Temple's bound with a proved gap for a C₈H₆ hydrocarbon with one triangle and one pentagon in the Hubbard model

The molecule is C₈H₆, with the SMILES C=C1C=CC2=C1C2=C. Its eight carbons, numbered in that order, have one π orbital each, and the nine bonds are 1–2–…–8, 2–6 and 5–7. The Hamiltonian is H = −t Σ hᵢⱼ + U Σ nᵢ↑nᵢ↓, where hᵢⱼ = Σσ (c†ᵢσ cⱼσ + h.c.) hops along a bond. Here t = 1 and U = 0.75, so energies are in units of t.

With eight π electrons and total spin 0, this finite lattice model has 1,764 multiplets, with energies E₀ ≤ E₁ ≤ …. We bound E₀ from both sides, using only products of the Hamiltonian with vectors.

Bounds are rounded outwards: lower ones (including Temple's ρ) down, and upper ones (the mean energies) up. Differences and percentages come from the printed numbers.

Temple's inequality says that a state with mean energy m and variance σ² gives E₀ ≥ m − σ²/(ρ − m), provided that m < ρ ≤ E₁. It follows from ⟨(H − E₀)(H − ρ)⟩ ≥ 0. A Ritz value for E₁ is an upper bound, so it can't serve as ρ. But the repulsion is positive, so no level Eⱼ falls as U grows, and at U = 0 all are known. The Hückel levels are −2.5604, −1.4466, −0.9135, −0.2737, 0.2531, 1.2851, 1.6800 and 1.9760. Listing their occupations from the lowest up, the free singlets begin:

level | occupations | energy
E₀ | 2222 | −10.3884
E₁ | 22211 | −9.8616
E₂ | 22202 | −9.3348
E₃ | 22121 | −9.2218
E₄ | 222101 | −8.8296
E₅ | 22112 | −8.6950
E₆ | 21221 | −8.6887
E₇ | 2221001 | −8.4347
E₈ | 222011 | −8.3028

The free E₁ gives ρ = −9.862, but at U = 0.75 the best trial state has m = −8.9089993, which is above it. So start from E₈ ≥ −8.303 and raise U in steps, with the start and the steps planned from the numerical low spectrum up to the final U. Eⱼ ≥ x means that at most j levels lie below x, so finding i of them in a window under x leaves at most j − i below the window, there and at all larger U. Residuals verify each value to 10⁻⁴ (0.03 s in all, without the planning).

U | known | eigenvalues found below that | conclusion
0.05 | E₈ ≥ −8.303 | −8.3327 | E₇ ≥ −8.333
0.15 | E₇ ≥ −8.333 | −8.3750, −8.3957, −8.5060 | E₄ ≥ −8.507
0.3 | E₄ ≥ −8.507 | −8.5950, −8.6613 | E₂ ≥ −8.662
0.65 | E₂ ≥ −8.662 | −8.6798 | E₁ ≥ −8.680

So ρ = −8.680 is valid at U = 0.75, whereas such a chain from E₅ or E₇ is estimated to end near −8.94 or −8.85. The trial states are Lanczos vectors grown from the free ground singlet, which has Σ⟨nᵢ↑nᵢ↓⟩ = 0.0953 + 0.2768 + 0.2663 + 0.2954 + 0.2201 + 0.2178 + 0.2014 + 0.5198 = 2.0929, and so m ≈ −10.3884 + 0.75×2.0929. The tridiagonal matrix begins with −8.82, −3.51, −3.11, −0.78, 0.49 on its diagonal and 0.62, 2.14, 3.05, 4.21 beside it. Lehmann's bound is Temple's for the vector of the same Krylov space that makes it highest. Widths are shares of the 0.0904 that m gains in all.

Lanczos steps | m ≥ E₀ | σ² | ρ − m | Temple | width | Lehmann | width
0 | −8.8186 | 0.388 | 0.1386 | −11.62 | 3099% | −11.62 | 3099%
1 | −8.890 | 0.0607 | 0.210 | −9.18 | 321% | −9.15 | 288%
2 | −8.902 | 0.0229 | 0.222 | −9.01 | 119% | −8.974 | 80%
3 | −8.906 | 0.0104 | 0.226 | −8.953 | 52% | −8.934 | 31%
4 | −8.9081 | 0.00376 | 0.2281 | −8.925 | 19% | −8.9182 | 11%
6 | −8.90886 | 0.000652 | 0.22886 | −8.9118 | 3.3% | −8.9106 | 1.9%
8 | −8.90898 | 0.000101 | 0.22898 | −8.90943 | 0.50% | −8.90924 | 0.29%
10 | −8.9089993 | 0.0000192 | 0.2289993 | −8.909084 | 0.094% | −8.909046 | 0.052%

Taking E₀ ≈ −8.9089993, after one step the upper bound is off by 0.019 and Temple's by 0.27. The inequality allows the admixed states to sit at ρ, 0.229 above E₀, while their typical excitation energy σ²/(m − E₀) is 0.0607/0.019 ≈ 3.2. The numerical E₁ ≈ −8.508 in place of ρ would narrow Temple's last bracket by a factor of 1.75. Temple's last bound is −8.909084, and Lehmann's best gives −8.909046 ≤ E₀ ≤ −8.9089993. This singlet is nondegenerate, with the next at least 0.2289993 higher.